The 5gφ level of He⁺ beside an antiproton at R = 40 bohr

An electron in ℝ³ has H = −½Δ − 2/r_A + 1/r_B in atomic units, with A and B fixed 40 apart. In ξ = (r_A+r_B)/40 and η = (r_B−r_A)/40, 5gφ has axial angular momentum m = 3, no node in ξ and one node in η. We enclose the 5gφ eigenvalue E.

Bounds are rounded outwards (lower ones down, upper ones up). Gaps and percentages come from the printed numbers, unless stated otherwise.

At R = 0 the level is the 5g state of charge 1, at −1/50. At large R, 5gφ becomes A's n = 5 parabolic state with n₁ = 0, n₂ = 1, at −2/25. The multipole series −2/25 + 1/R + 15/(4R²) − 225/(4R³) estimates −0.05354, without proof.

With E = −(1/800)p², 2r_Ar_B(H−E) splits into
X = −∂(ξ²−1)∂ + 9/(ξ²−1) + p²(ξ²−1) − 40ξ on ξ > 1 and Y = −∂(1−η²)∂ + 9/(1−η²) + p²(1−η²) − 120η on |η| < 1.
Let α be X's lowest eigenvalue, and β Y's second. Both grow with p, and they cancel at the p of 5gφ. So any p and λ with α ≥ λ ≥ −β prove E ≥ −(1/800)p², and the reverse inequalities prove the reverse.

For a lower bound take p = 6.62 and λ = 5, and put ν = 40/2p = 1000/331 and x = 13.24(ξ−1). Expand in Laguerre functions, f = x^(3/2) e^(−x/2) Σ cₖLₖ⁽³⁾(x), whose squared norms go as the binomials C(k+3,3). X is the diagonal 26.48(k+2) − ν(ν−1) − 40, plus D†D with D = x d/dx + x/2 − 669/331, minus 59.58/(x+26.48). D†D is a sum of squares that link neighbouring k. The last term is −9/4 plus more squares, since f²x/(x+26.48) is the minimum of (f−d)² + xd²/26.48 over a second series d with coefficients dₖ. Dropping the squares that reach k ≥ 2 can only lower X − 5. It leaves a diagonal tail ≥ 52.5 and this form, exact in the proof and rounded here:
−0.3962c₀² + 104.3c₁² + (0.5211c₀ + 4c₁)² + 2.25(c₀ − d₀)² + 9(c₁ − d₁)² + 0.3399(d₀ − d₁)².
Gaussian elimination, here and below on the exact form, gives the pivots 2.59 (d₀), 0.171 (c₀), 8.78 (d₁), 101 (c₁). Each negative one counts an eigenvalue under λ, and with no negative pivot, α ≥ 5.

On series Σ (2l+1)uₗPₗ⁽³⁾(η) of associated Legendre functions, Y + 5 has the form Σ C(l+3,6)[(2l+1)(l²+l−115)uₗ² + 120(l+4)(uₗ−uₗ₊₁)² + 43.8244(l+4)(l+5)(uₗ−uₗ₊₂)²/(2l+3)]. Dropping the squares that reach l ≥ 14 leaves a tail ≥ 95 and this symmetric 11×11 band matrix:
l | diagonal | to l+1 | to l+2 | pivot
3 | 391.7 | −840 | −272.7 | 392
4 | 3583 | −6720 | −2008 | 1782
5 | 19548 | −30240 | −8495 | −10594
6 | 80328 | −100800 | −26996 | 217783
7 | 272105 | −277200 | −71460 | 256450
8 | 797991 | −665280 | −166237 | 475978
9 | 2.090×10⁶ | −1441440 | −350946 | 904437
10 | 4.997×10⁶ | −2882880 | −686633 | 1.74×10⁶
11 | 1.108×10⁷ | −5405400 | −1.263×10⁶ | 3.72×10⁶
12 | 2.083×10⁷ | −9609600 | – | 8.09×10⁶
13 | 2.536×10⁷ | – | – | 7.37×10⁶
With one negative pivot, β ≥ −5 and E ≥ −(1/800)(6.62)² ≥ −0.0548.

For an upper bound keep every square, but set the coefficients with k ≥ 2 or l ≥ 14 to zero, which can only raise α and β. At p = 6.55, λ = 4.7 and ν = 400/131, X − 4.7 gives
−0.8200c₀² + 101.5c₁² + (0.5534c₀ + 4c₁)² + 4(−0.4466c₁)² + 2.25(c₀ − d₀)² + 9(c₁ − d₁)² + 0.3435(d₀ − d₁)² + 1.718d₁²,
which is about −0.17 at (d₀, c₀, d₁, c₁) = (1, 1, 0, 0), so α < 4.7. Y + 4.7 gives Σ C(l+3,6)[(2l+1)(l²+l−115.3)uₗ² + 120(l+4)(uₗ−uₗ₊₁)² + 42.9025(l+4)(l+5)(uₗ−uₗ₊₂)²/(2l+3)]:
l | diagonal | to l+1 | to l+2 | pivot
3 | 383.8 | −840 | −266.9 | 384
4 | 3522 | −6720 | −1966 | 1684
5 | 19271 | −30240 | −8316 | −12603
6 | 79390 | −100800 | −26428 | 196346
7 | 269478 | −277200 | −69956 | 246150
8 | 791570 | −665280 | −162740 | 452627
9 | 2.076×10⁶ | −1441440 | −343563 | 823571
10 | 4.968×10⁶ | −2882880 | −672189 | 1.36×10⁶
11 | 1.102×10⁷ | −5405400 | −1.237×10⁶ | 1.36×10⁶
12 | 2.294×10⁷ | −9609600 | – | −1.52×10⁷
13 | 4.523×10⁷ | – | – | 6.12×10⁷
With 2 negative pivots, β < −4.7 and E < −0.0536.

Keeping N Laguerre and L Legendre terms, and tuning p, gives these bounds on E. The spreads are the distances between the two bounds on α, and on β, at the true p.
N | L | α spread | β spread | lower | upper | gap/(−E) | time
0 | 0 | – | – | −0.396 | none | – | 8 ms
2 | 3 | 0.0006 | 137 | −0.279 | −0.016 | 485% | 20 ms
2 | 5 | 0.0006 | 67 | −0.162 | −0.036 | 232% | 50 ms
2 | 7 | 0.0006 | 24 | −0.0746 | −0.0492 | 47% | 50 ms
2 | 9 | 0.0006 | 6 | −0.0613 | −0.0536 | 14% | 50 ms
2 | 11 | 0.0006 | 0.2 | −0.05445 | −0.05420 | 0.46% | 10 ms
2 | 13 | 0.0006 | 0.004 | −0.0542350 | −0.0542299 | 0.0094% | 10 ms
3 | 15 | 4×10⁻⁶ | 4×10⁻⁵ | −0.054230507 | −0.054230462 | 8.3×10⁻⁵% | 10 ms
3 | 17 | 4×10⁻⁶ | 2×10⁻⁷ | −0.0542304693 | −0.0542304653 | 7.4×10⁻⁶% | 10 ms
The first row, with no squares, solves 8p + 20/p − 400/p² = 142.25. With long cuts but one whole group of squares omitted, the bound is −0.138 without 120(1−η) (154% too low), −0.104 without p²(1−η²) (92% too low), −0.05453 without the differences of the dₖ (0.55% too low) and −0.05449 without D†D (0.48% too low). The estimate −0.05354 was 1.3% too high.

Uncertified, the eigenfunctions of X and Y for 5gφ have ⟨ξ⟩ = 1.313, ⟨ξ²⟩ = 1.749, ⟨η⟩ = 0.675 and ⟨η²⟩ = 0.493. So ⟨1/r_A⟩ = (1/20)(1.313 + 0.675)/(1.749 − 0.493) = 0.0791, ⟨1/r_B⟩ = (1/20)(1.313 − 0.675)/(1.749 − 0.493) = 0.0254. Their unrounded values give ⟨−½Δ⟩ = 0.0786 and, by the virial theorem, dE/dR = −0.00061.

Going through the components of 5g, cuts that reach a gap of 0.01% before rounding give:
level | ξ, η nodes | p | N | L | E
5gσ | 0, 4 | 5.8 | 3 | 18 | [−0.042433, −0.042431]
5gπ | 0, 3 | 6.2 | 3 | 17 | [−0.047841, −0.047840]
5gδ | 0, 2 | 6.4 | 2 | 15 | [−0.051523, −0.051520]
5gφ | 0, 1 | 6.6 | 2 | 13 | [−0.054235, −0.054229]
5gγ | 0, 0 | 6.7 | 2 | 12 | [−0.056334, −0.056328]
This proves 5gγ < 5gφ < 5gδ < 5gπ < 5gσ.